Lowest energy at 3 flux quanta per cell in a square lattice with plane group p4mm

A spinless charge in the infinite plane has H = (−i∇ − A)² + V, with

V = −0.2 C₁ − 0.4 C₂ + 0.1 C₃
C₁ = cos x + cos y
C₂ = cos x cos y
C₃ = cos 3x + cos 3y

Lengths are in units of a/2π and energies of (2πħ/a)²/2m, for a square of side a. Reciprocal vectors G = (h, j) have integer entries, and |G|² = h² + j². The field B = curl A is uniform, and B times the cell's area is 2π × 3. Bound the bottom E₀ of the spectrum.

Bounds are rounded outwards (lower ones down, upper ones up) unless marked ≈, and the factors exp(−X/2) and √(1 − exp(−X)) below are rounded up. Percentages come from the printed numbers.

The cell's area is 4π², so B ≈ 0.477465, and without V the Landau levels are (2n + 1)B. Term by term V ≥ −(0.2×2 + 0.4×1 + 0.1×2) = −1, and subdividing the cell proves V ≥ v = −0.649. Hence E₀ ≥ B + v ≥ −0.172. By the diamagnetic inequality, E₀ is also at least its value with no field, which plane waves put above −0.078. To mix the two, let K = (−i∇ − A)² ≥ B and write H = 0.6K + (0.4K + V). The bracket is at least the bottom of −0.4∇² + V, which plane waves put above −0.211. So E₀ ≥ 0.6B − 0.211 ≥ 0.075, better than either.

Let P project on the lowest Landau level. It turns a wave exp(iG·r) into exp(−X/2) times a unitary, with X = |G|²/2B. These are the waves of V and V²:

wave | G² | sum of coefficients' sizes ≤ | X | exp(−X/2) ≤
C₁ | 1 | 2 | 1.047 | 0.593
C₂ | 2 | 1 | 2.094 | 0.351
C₃ | 9 | 2 | 9.425 | 0.009
C₄ = cos 2x + cos 2y | 4 | 2 | 4.19 | 0.124
C₅ = cos 2x cos y + cos x cos 2y | 5 | 2 | 5.24 | 0.073
C₆ = cos 2x cos 2y | 8 | 1 | 8.38 | 0.016
C₇ = cos 3x cos y + cos x cos 3y | 10 | 2 | 10.5 | 0.006
C₈ = cos 4x + cos 4y | 16 | 2 | 16.8 | 0.001
C₉ = cos 4x cos y + cos x cos 4y | 17 | 2 | 17.8 | 0.001
C₁₀ = cos 3x cos 3y | 18 | 1 | 18.8 | 0.001
C₁₁ = cos 6x + cos 6y | 36 | 2 | 37.7 | 0.001

So ‖PVP‖ ≤ 0.4×0.593 + 0.4×0.351 + 0.2×0.009 = 0.3794. Each wave leaks out of the level with amplitude √(1 − exp(−X)), so the squared coupling to higher levels is at most (0.4×0.806 + 0.4×0.937 + 0.2×1)² ≤ 0.805. It's also at most ‖PV²P‖, and
V² = 0.09 + 0.08 C₁ + 0.08 C₂ + 0.04 C₄ + 0.04 C₅ + 0.04 C₆ − 0.04 C₇ − 0.02 C₈ − 0.04 C₉ + 0.02 C₁₀ + 0.005 C₁₁
makes that at most 0.09 + 0.16×0.593 + 0.08×0.351 + 0.08×0.124 + 0.08×0.073 + 0.04×0.016 + 0.08×0.006 + 0.04×0.001 + 0.08×0.001 + 0.02×0.001 + 0.01×0.001 ≤ 0.230. The two blocks of H are at least B − 0.3794 ≥ 0.0980 and 3B + v ≥ 0.7833. The 2×2 matrix with that diagonal and squared coupling 0.23 gives E₀ ≥ −0.149, which is no improvement. From above, the level's Gaussian state damps each wave by exp(−X). Centred at (0, 0)π, where C₁ ≈ 2.00, C₂ ≈ 1.00 and C₃ ≈ 2.00, it gives E₀ ≤ 0.288.

The unitaries for (1, 0) and (0, 1) commute up to exp(±2πi × 1/3), so they reduce to 3×3 clock and shift matrices, times phases exp(iθ₁) and exp(iθ₂). Now let P keep N levels. At each θ, Ritz's method gives an upper bound. Any E < (2N + 1)B + v is a lower one if no eigenvalue falls below it on subtracting [PV²P − (PVP)²]/[(2N + 1)B + v − E] (Schur). The best state's energy is stationary in θ, so a grid of half-spacing δ misses it by at most ½Σ|V(G)|(|h| + |j|)²δ² ≈ 1.90δ², an allowance that the lower bounds include.

N | (2N + 1)B + v | E₀ ≥ | E₀ ≤ | width/(B − E₀) | allowance for θ | time
1 | 0.78 | 0.099 | 0.286 | 69% | 0.00071 | 0.8 s
2 | 1.74 | 0.186 | 0.224 | 14% | 0.00071 | 2.7 s
4 | 3.65 | 0.2033 | 0.2085 | 1.9% | 0.00071 | 1.6 s
8 | 7.47 | 0.2051 | 0.2069 | 0.66% | 0.00071 | 2.5 s
20 | 18.93 | 0.20546 | 0.20619 | 0.27% | 0.00071 | 8.9 s

So 0.20546 ≤ E₀ ≤ 0.20619, and the lattice lowers the energy by between 0.27127 and 0.27201. The lowest level's upper bound alone finds 71% of the proved 0.27127. At other fields:

flux quanta | B | E₀ | B − E₀
0 | 0 | [−0.078, −0.077] | [0.077, 0.078]
2 | 0.3183 | [0.103, 0.104] | [0.214, 0.216]
3 | 0.477465 | [0.20546, 0.20619] | [0.27127, 0.27201]
6 | 0.9549 | [0.543, 0.544] | [0.410, 0.412]